Casimir bounds for spins 2 on a polyhedron of 4 triangles, 4 quadrilaterals, 2 pentagons and 2 hexagons

All 15 sites have spin s = 2. H = Σ J Sᵢ·Sⱼ over 25 bonds:
J = 3 on 1–13, 2–8, 5–14, 6–7, 9–11, 10–11, 11–12, 11–15
J = 1 on the path 1–2–…–6, 1–4, 3–6, 7–8, 7–10, 8–9, 9–10, 9–12, 10–15, 12–13, 12–15, 13–14, 14–15
Bound E₀, the lowest of its 3.1×10¹⁰ energies, by splitting H into solvable pieces.

Bounds are rounded outwards (lower ones down, upper ones up). Gaps, the slack and its shares come from the printed numbers.

If H is a sum of pieces, E₀ is at least the sum of their lowest eigenvalues. S(A) sums the spins on the sites A, so S(A)² = Σ s(s+1) + 2Σ Sᵢ·Sⱼ. Two such spins of sizes a and b, coupled to c (written a ⊗ b → c), have S(A)·S(B) = [c(c+1) − a(a+1) − b(b+1)]/2. Images are under the 4 symmetries generated by (1 2)(3 4)(5 6)(7 14)(8 13)(9 12)(10 15) and (1 5)(2 6)(7 8)(9 10)(12 15)(13 14).

Minimizing each bond, E₀ ≥ −17×2×(2 + 1) − 8×3×2×(2 + 1) = −246. That would need S₉·S(8,10,11,12) = −4×6 = −24, below its minimum −18.

A star is a site with some of its neighbours. A linear program shares the couplings among stars:
  0.5 S₉·S(8,10,11,12) ≥ −0.5×2×(8 + 1) = −9; likewise S₁₀·S(7,9,11,15), S₁₂·S(9,11,13,15) and S₁₅·S(10,11,12,14)
  2.5 S₁₁·S(9,10,12,15) ≥ −2.5×2×(8 + 1) = −45
  0.5 S₁·S(2,4,13) ≥ −0.5×2×(6 + 1) = −7; likewise S₂·S(1,3,8), S₅·S(4,6,14) and S₆·S(3,5,7)
  0.5 S₃·S(2,4,6) ≥ −0.5×2×(6 + 1) = −7; likewise S₄·S(1,3,5)
  0.5 S₇·S(6,8,10) ≥ −0.5×2×(6 + 1) = −7; likewise S₈·S(2,7,9), S₁₃·S(1,12,14) and S₁₄·S(5,13,15)
  2 S₁·S₁₃ ≥ −2×2×(2 + 1) = −12; likewise S₂·S₈, S₅·S₁₄ and S₆·S₇
Pairs in several pieces get their full J: 2×0.5 = 1 on 1–2, 1–4, 3–4, 7–8, 7–10, 9–10, 9–12; 2 + 2×0.5 = 3 on 1–13; 2.5 + 0.5 = 3 on 9–11 (and pairs equivalent by symmetry). So E₀ ≥ −4×9 − 45 − 4×7 − 2×7 − 4×7 − 4×12 = −199. No weights do better: ⟨Sᵢ·Sⱼ⟩ = −4 on 1–2, 1–4, 7–8, 7–10, 9–12; −6 on 1–13, 3–4; −5.5 on 9–10; −4.5 on 9–11 (and images) obeys all such inequalities at this energy. But it makes S(9,10,11)² = 18 + 2×(−5.5 − 2×4.5) = −11, below its minimum 0.

Adding triangles:
  S₁₁·S(9,10,12,15) ≥ −2×(8 + 1) = −18
  0.5 S₁·S(2,4,13) ≥ −0.5×2×(6 + 1) = −7; likewise S₂·S(1,3,8), S₅·S(4,6,14) and S₆·S(3,5,7)
  0.5 S₃·S(2,4,6) ≥ −0.5×2×(6 + 1) = −7; likewise S₄·S(1,3,5)
  0.5 S₇·S(6,8) ≥ −0.5×2×(4 + 1) = −5; likewise S₈·S(2,7), S₁₃·S(1,14) and S₁₄·S(5,13)
  S₇·S(6,10) ≥ −2×(4 + 1) = −10; likewise S₈·S(2,9), S₁₃·S(1,12) and S₁₄·S(5,15)
  0.5 S(9,10,11)² ≥ 0; likewise S(11,12,15)²
  0.5 S(9,11,12)² ≥ 0; likewise S(10,11,15)²
  S₁·S₁₃ ≥ −2×(2 + 1) = −6; likewise S₂·S₈, S₅·S₁₄ and S₆·S₇
Pairs in several pieces get their full J: 2×0.5 = 1 on 1–2, 1–4, 3–4, 7–8; 2×1 + 2×0.5 = 3 on 1–13; 3×1 = 3 on 9–11 (and pairs equivalent by symmetry). Subtract the squares' s(s+1) terms, 6×6 = 36. So E₀ ≥ −18 − 4×7 − 2×7 − 4×5 − 4×10 − 4×6 − 36 = −180. Bicliques such as S(9,15)·S(10,11,12) gain nothing.

S(A)², S(B)² and S(A)·S(B) commute, so mixed pieces are solvable too, bonded or not:
  3 S₁₁·S(9,10,12,15) + 0.5 S(9,10,12,15)² is least at 2 ⊗ 6 → 4: 3×(−14) + 0.5×42 = −21
  −0.5 S(1,13)·S(5,14) + 0.375 S(1,13)² + 0.375 S(5,14)² is least at 0 ⊗ 0 → 0: −0.5×0 + 0.375×0 + 0.375×0 = 0 [2 images]
  −0.25 S₃·S(1,4,5) + 0.125 S(1,4,5)² is least at 2 ⊗ 2 → 4: −0.25×4 + 0.125×6 = −0.25 [2 images]
  0.75 S₃·S(2,4,6) + 0.125 S(2,4,6)² is least at 2 ⊗ 6 → 4: 0.75×(−14) + 0.125×42 = −5.25 [2 images]
  0.5 S₁·S(2,13) ≥ −0.5×2×(4 + 1) = −5; likewise S₂·S(1,8), S₅·S(6,14) and S₆·S(5,7)
  0.75 S₇·S(6,8) + 0.25 S(6,8)² is least at 2 ⊗ 3 → 1: 0.75×(−8) + 0.25×12 = −3 [4 images]
  S₇·S(6,10) ≥ −2×(4 + 1) = −10; likewise S₈·S(2,9), S₁₃·S(1,12) and S₁₄·S(5,15)
  −S₉·S₁₅ ≥ −2×2 = −4; likewise S₁₀·S₁₂
Pairs in several pieces get their full J: 2×0.5 = 1 on 1–2; 0.25 − 0.25 = 0 on 1–3; 0.75 + 0.25 = 1 on 1–4; 2×0.25 − 0.5 = 0 on 1–5; 1 + 2×0.75 + 0.5 = 3 on 1–13; 0.5 − 0.5 = 0 on 1–14; 2×0.75 − 2×0.25 = 1 on 3–4; 2×0.75 − 0.5 = 1 on 7–8; 1 − 1 = 0 on 9–15 (and pairs equivalent by symmetry). Subtract the squares' s(s+1) terms, 8.5×6 = 51. So E₀ ≥ −21 − 2×0.25 − 2×5.25 − 4×5 − 4×3 − 4×10 − 2×4 − 51 = −163.

Any state's mean energy bounds E₀ from above. A collinear state with 2, 3, 5, 7, 11, 13 down frustrates 1–4, 2–3, 8–9, 9–10, 9–12, 10–15, 12–15, 14–15 and gives −8×12 − 9×4 + 8×4 = −100. In a coupled state Sᵢ acts as gᵢS(A) (projection theorem), with g = 1 at first. Joining A to B adds the energy K times the product S(A)·S(B), where K = Σ J gᵢgⱼ over the bonds between them:
  Align S(2,13) to 4: g = 1/2.
  Align S(6,14) to 4: g = 1/2.
  Align S(8,10,12) to 6: g = 1/3.
  Align S(9,15) to 4: g = 1/2.
  S₅ with S(6,14), 2 ⊗ 4 → 2: product (6 − 6 − 20)/2 = −10, K = 1×(1/2) + 3×(1/2) = 2, energy −20; g scales by (6 − 10)/6 = −2/3 and 5/3.
  S₁ with S(2,13), 2 ⊗ 4 → 2: product (6 − 6 − 20)/2 = −10, K = 1×(1/2) + 3×(1/2) = 2, energy −20; g scales by (6 − 10)/6 = −2/3 and 5/3.
  S(1,2,13) with S₇, 2 ⊗ 2 → 4: product (20 − 6 − 6)/2 = 4, K = 0, energy 0; g scales by 1/2 and 1/2.
  S(5,6,14) with S(8,10,12), 2 ⊗ 6 → 8: product (72 − 6 − 42)/2 = 12, K = 0, energy 0; g scales by (6 + 12)/72 = 1/4 and 3/4.
  S₃ with S₄, 2 ⊗ 2 → 0: product (0 − 6 − 6)/2 = −6, K = 1, energy −6.
  S(1,2,7,13) with S(5,6,8,10,12,14), 4 ⊗ 8 → 4: product (20 − 20 − 72)/2 = −36, K = 3×(1/4)×(5/12) + 3×(5/24)×(1/2) + 2×1×(1/4)×(1/2) + 1×(1/4)×(5/12) + 1×(5/24)×(5/12) = 307/288, energy −38.375; g scales by (20 − 36)/20 = −4/5 and 9/5.
  S(1,2,5,6,7,8,10,12,13,14) with S(9,15), 4 ⊗ 4 → 4: product (20 − 20 − 20)/2 = −10, K = 5×1×(9/20)×(1/2) + 1×(3/8)×(1/2) = 1.3125, energy −13.125; g scales by 1/2 and 1/2.
  S(1,2,5…10,12,13,14,15) with S₁₁, 4 ⊗ 2 → 2: product (6 − 20 − 6)/2 = −10, K = 2×3×(1/4) + 2×3×(9/40) = 2.85, energy −28.5.
So E₀ ≤ −2×20 − 6 − 38.375 − 13.125 − 28.5 = −126, with S = 2 carried by S(1,2,5…15).

method | certified E₀ | relative gap to −143.51
25 bonds | ≥ −246.00 | 71%
+ 95 stars | ≥ −199.00 | 39%
+ 4 triangles | ≥ −180.00 | 25%
+ 11 bicliques | ≥ −180.00 | 25%
21 pieces as above | ≥ −163.00 | 14%
best mixed pieces found on pairs, ≤ 6 connected sites, stars or bicliques (0.7 s) | ≥ −160.14 | 12%
SDP, ⟨O†O⟩ ≥ 0 for O linear in the spins (32 moments, <0.1 s) | ≥ −180.13 | 26%
SDP, O quadratic (1485 moments, 4 s) | ≥ −146.13 | 1.8%
collinear | ≤ −100.00 | 30%
coupled | ≤ −126.00 | 12%
matrix-product state (80 multiplets kept, S = 2, 13 s) | ≤ −143.51 | 0

Uncertified ⟨Sᵢ·Sⱼ⟩, averaged over images, in the matrix-product state (coupled state in brackets): −3.77 (−5.00) on 1–2, −2.59 (0.00) on 1–4, −5.07 (−4.38) on 1–13, −5.18 (−6.00) on 3–4, −2.57 (−3.81) on 7–8, −3.63 (−3.09) on 7–10, −1.30 (−2.25) on 9–10, −2.88 (−2.38) on 9–11, −1.34 (−2.25) on 9–12. The last split's slack, −143.51 + 163 = 19.49, divides among its pieces by how far their means in that state (from unrounded correlations) exceed their minima:
piece | mean | minimum | share with images
S₇·S(6,10) | −8.7 | −10 | 27%
0.75 S₇·S(6,8) + 0.25 S(6,8)² | −1.87 | −3 | 23%
−0.5 S(1,13)·S(5,14) + 0.375 S(1,13)² + 0.375 S(5,14)² | 1.43 | 0 | 15%
0.5 S₁·S(2,13) | −4.42 | −5 | 12%
−0.25 S₃·S(1,4,5) + 0.125 S(1,4,5)² | 0.9 | −0.25 | 12%
0.75 S₃·S(2,4,6) + 0.125 S(2,4,6)² | −4.67 | −5.25 | 6%
3 S₁₁·S(9,10,12,15) + 0.5 S(9,10,12,15)² | −20.25 | −21 | 4%
−S₉·S₁₅ | −3.82 | −4 | 2%
Rounding makes the shares total 101%.